A waveguide of width 3 with two bulges

x | 0 | 4 | 8 | 10 | 13 | 16 | 18 | 19
ceiling | 3 | 2 | 5 | 2 | 4 | 5 | 4 | 3
floor | 0 | 0 | 0 | 0 | 0 | 0 | 0 | 0

Two hard walls run straight between these heights, and level beyond them. Bound the eigenvalues λₙ of −∇² below the continuum.

Bounds are rounded outwards (lower ones down, upper ones up), and all levels with the potential V are rounded down. Gaps and percentages come from the printed numbers.

The continuum's edge is π²/9 = 1.096623. A cross-section of width w costs at least V = π²/w², so the lowest level of −f″ + Vf is a lower bound. Trial states f(x) times the local transverse ground state instead see W = V + (π²(a² + ab + b²)/3 + (a − b)²/4)/w², where a and b are the floor's and ceiling's slopes. So every level of −f″ + Wf is an upper bound (Born–Huang).

x | w | a, b | Ww²
0 to 4 | 3 to 2 | 0, −1/4 | 49π²/48 + 1/64 = 10.09
4 to 8 | 2 to 5 | 0, 3/4 | 19π²/16 + 9/64 = 11.86
8 to 10 | 5 to 2 | 0, −3/2 | 7π²/4 + 9/16 = 17.83
10 to 13 | 2 to 4 | 0, 2/3 | 31π²/27 + 1/9 = 11.44
13 to 16 | 4 to 5 | 0, 1/3 | 28π²/27 + 1/36 = 10.26
16 to 18 | 5 to 4 | 0, −1/2 | 13π²/12 + 1/16 = 10.75
18 to 19 | 4 to 3 | 0, −1 | 4π²/3 + 1/4 = 13.41

At the energy edge − κ², the solution that decays on the left starts with f′/f = κ. By Sturm, a level lies lower exactly if f has a node or ends with f′/f < −κ. In unit steps, integrate with each step's least V at κ = 0.73, and with its largest W at κ = 0.6. The integration carries unrounded values.

to x | w there | least V | f′/f | largest W | f′/f
1 | 11/4 | 1.097 | 0.730 | 1.334 | 0.733
2 | 5/2 | 1.305 | 0.836 | 1.615 | 0.902
3 | 9/4 | 1.579 | 0.983 | 1.993 | 1.096
4 | 2 | 1.950 | 1.157 | 2.523 | 1.318
5 | 11/4 | 1.305 | 0.907 | 2.965 | 1.484
6 | 7/2 | 0.806 | 0.615 | 1.568 | 0.985
7 | 17/4 | 0.546 | 0.369 | 0.968 | 0.627
8 | 5 | 0.395 | 0.137 | 0.657 | 0.331
9 | 7/2 | 0.395 | −0.037 | 1.456 | 0.722
10 | 2 | 0.806 | 0.194 | 4.459 | 1.893
11 | 8/3 | 1.388 | 0.735 | 2.861 | 1.478
12 | 10/3 | 0.888 | 0.618 | 1.609 | 1.001
13 | 4 | 0.617 | 0.417 | 1.030 | 0.663
14 | 13/3 | 0.526 | 0.266 | 0.641 | 0.335
15 | 14/3 | 0.453 | 0.118 | 0.547 | 0.097
16 | 5 | 0.395 | −0.054 | 0.471 | −0.176
17 | 9/2 | 0.395 | −0.247 | 0.531 | −0.489
18 | 4 | 0.487 | −0.436 | 0.672 | −1.108
19 | 3 | 0.617 | −0.672 | 1.490 | −4.7

The first ends above −0.73 with no node, so no level is below 0.5637. The second ends below −0.6, so λ₁ ≤ 0.7367. These and finer steps give these levels, where with V only the first is a bound:

step | levels with V | with W
1 | 0.5653, 0.7029, 0.9185 | 0.7251
1/4 | 0.6005, 0.8084, 0.9815 | 0.6712, 1.096137
1/32 | 0.6121, 0.8450, 1.0013 | 0.6580, 1.0761, 1.08839

Cutting off a lead 1.5 widths down with a Robin wall of coefficient κ leaves a tail that costs at least its threshold minus κ². So λₙ is at least the smaller of that and the cut region's n-th level, which finite elements bound by Lehmann–Goerisch. The same functions, with tails that decay at the rate κ, give upper bounds. Binding is the edge minus the upper bound.

n | κ | lower | upper | binding/edge | gap/binding
1 | 0.6714 | 0.645736 | 0.645738 | 41.1% | 0.00044%
2 | 0.3302 | 0.987524 | 0.987544 | 9.95% | 0.018%
3 | 0.1891 | 1.06083 | 1.06085 | 3.26% | 0.056%

Neumann cuts at x = 0 and 19 leave level 4 at or above 1.499, so exactly three levels lie below the edge. Of the binding energies of the first three, in steps of 1/32, V gives 107%, 231% and 266%, and W gives 97%, 19% and 23%.